Heat-bath dynamics of a solid-on-solid interface between two walls

Each site of an infinite chain has a height from 0 to 4. There may be no step of size 2, no step of size 3 and no step of size 4. A configuration's weight has a factor 1/2 for each step of size 1. At rate 1 each site is redrawn given all the others. Bound the generator's gap Δ in equilibrium.

All bounds are rounded outwards (lower ones down, upper ones up). The factor after “at least” comes from the printed bounds, and is rounded down.

Minus the generator is H = Σhᵢ, with projectors hᵢ = 1 − (conditional average over site i). In each context, with a dot for that site, the odds of 0:1:2:3:4 are
4:1:0:0:0 in 0·0
1:1:0:0:0 in 0·1 1·0
1:4:1:0:0 in 1·1
0:1:1:0:0 in 1·2 2·1
0:1:4:1:0 in 2·2
0:0:1:1:0 in 2·3 3·2
0:0:1:4:1 in 3·3
0:0:0:1:1 in 3·4 4·3
0:0:0:1:4 in 4·4
Elsewhere its value is forced.
The moves connect all fillings of 4 or more sites, so only constants are invariant.

On 2 free sites (in parentheses) between fixed ones, the slowest blocks of H are
0(00,01,10,11,12)1 (and 3 more with this spectrum): [[21,−15,−6,0,0], [−15,30,0,−15,0], [−24,0,49,−20,−5], [0,−15,−5,25,−5], [0,0,−5,−20,25]]/30, characteristic polynomial x(x − 1)(x − 2)(60x² − 120x + 49), eigenvalues 0, (30 − √165)/30, 1, (30 + √165)/30, 2
0(01,11,12)2 (and 5 more with this spectrum): [[1,−1,0], [−1,2,−1], [0,−1,1]]/2, eigenvalues 0, 1/2, 3/2
1(00,01,10,11,12,21,22)1 (and 2 more with this spectrum): [[6,−3,−3,0,0,0,0], [−3,8,0,−4,0,−1,0], [−3,0,8,−4,−1,0,0], [0,−1,−1,4,−1,−1,0], [0,0,−1,−4,8,0,−3], [0,−1,0,−4,0,8,−3], [0,0,0,0,−3,−3,6]]/6, eigenvalues 0, 1/2, 5/6, 7/6, 3/2, …
1(01,11,12,21,22,23)2 (and 3 more with this spectrum): [[5,−4,0,−1,0,0], [−1,5,−3,−1,0,0], [0,−3,6,0,−3,0], [−1,−4,0,10,−4,−1], [0,0,−3,−1,5,−1], [0,0,0,−1,−4,5]]/6, eigenvalues 0, 1/2, 5/6, 7/6, 3/2, …

The transfer matrix on 0, 1, 2, 3, 4 is [[2,1,0,0,0], [1,2,1,0,0], [0,1,2,1,0], [0,0,1,2,1], [0,0,0,1,2]]/2. From (2x − 1)(x − 1)(2x − 3)(4x² − 8x + 1) = 0 its top eigenvalue is (2 + √3)/2, with eigenvector (1, 1.732, 2, 1.732, 1). Unrounded, these give P(00) = 0.0447, P(01) = 0.0387, P(10) = 0.0387, P(11) = 0.134, P(12) = 0.0774, P(21) = 0.0774, P(22) = 0.179, P(23) = 0.0774, P(32) = 0.0774, P(33) = 0.134, P(34) = 0.0387, P(43) = 0.0387, P(44) = 0.0447, which add up to 1 before rounding.

Upper bounds. A test function Σₓe^(ikx)uₓ gives Δ ≤ f/S, its Dirichlet form over its variance, per site. Below, [w] is 1 where the string w occurs and 0 elsewhere. For u = height at k = 0, f sums probability × rate × |change|² over one direction of each move that contributes: 0(1→0)0 0.005983 × 4/5 × 1; 0(1→0)1 0.02073 × 1/2 × 1; 1(1→0)0 0.02073 × 1/2 × 1; 1(1→0)1 0.07180 × 1/6 × 1; 1(2→0)1 0.01795 × 1/6 × 4; 1(2→1)1 0.01795 × 2/3 × 1; 1(2→1)2 0.04145 × 1/2 × 1; 2(2→1)1 0.04145 × 1/2 × 1; 2(2→1)2 0.09573 × 1/6 × 1; 2(3→1)2 0.02393 × 1/6 × 4; 2(3→2)2 0.02393 × 2/3 × 1; 2(3→2)3 0.04145 × 1/2 × 1; 3(3→2)2 0.04145 × 1/2 × 1; 3(3→2)3 0.07180 × 1/6 × 1; 3(4→2)3 0.01795 × 1/6 × 4; 3(4→3)3 0.01795 × 2/3 × 1; 3(4→3)4 0.02073 × 1/2 × 1; 4(4→3)3 0.02073 × 1/2 × 1; 4(4→3)4 0.02393 × 1/5 × 1. S is the Fourier sum of the covariances at all distances, and both come from unrounded values. The best few distinct bounds from each length of string, with k the best multiple of π/2 or π/3 for each u:
u | mean | covariance at distance 0, 1, … | k | S | f | Δ ≤
height | 2.00 | 1.17, 0.935, 0.750 | 0 | 10.7 | 0.254 | 0.0238
[0] − [3] | −0.167 | 0.306, 0.151, 0.110 | 0 | 1.6696 | 0.15131 | 0.0907
[0] − [4] | 0 | 0.167, 0.0893, 0.0598 | 0 | 0.911 | 0.0809 | 0.0889
[1] − [3] | 0 | 0.500, 0.268, 0.179 | 0 | 2.732 | 0.2297 | 0.0841
[00] | 0.0447 | 0.0427, 0.0219, 0.0108 | 0 | 0.1587 | 0.03987 | 0.252
[01] | 0.0387 | 0.0372, −0.00150, 0.00128 | 0 | 0.05329 | 0.01974 | 0.371
Optimizing u on 2, 3, 4 sites (8, 22, 60 parameters, 0.04 s) gives Δ ≤ 0.0231, 0.0228, 0.0226 at k = 0.

Lower bounds. Let εₘ be the least nonzero level of m consecutive terms with the worst fixed boundary. Terms more than 1 apart commute, so their products are ≥ 0, and ‖h‖ ≤ 1. Squaring the block and adding its translates, as Knabe did, then gives Δ ≥ (mεₘ − 1)/(m − 1), which no length below makes positive. More flexibly, a semidefinite program makes Σᵢⱼhᵢhⱼ/(m − |i − j|) − γΣhᵢ/m + Y⊗1 − 1⊗Y ≥ 0 on the block, where Y acts on the excited states of m − 1 terms, within each class of strings that they connect. Over all translates Y cancels and only distant products are missing, so H² ≥ γH and Δ ≥ γ.
m | largest matrix | εₘ ≥ | that boundary | unknowns in Y | γ | seconds
2 | 7 | 1/2 | 0…2 | 19 | none | 0.04
3 | 19 | 0.2928 | 0…3 | 193 | none | 0.08
4 | 51 | 0.1909 | 0…4 | 1551 | none | 2
5 | 139 | 0.1361 | 2…2 | – | not run | 0.1

So Δ ≤ 0.0226, and none of these lower bounds is positive. The level ε₅ exceeds Δ by a factor of at least 6.0.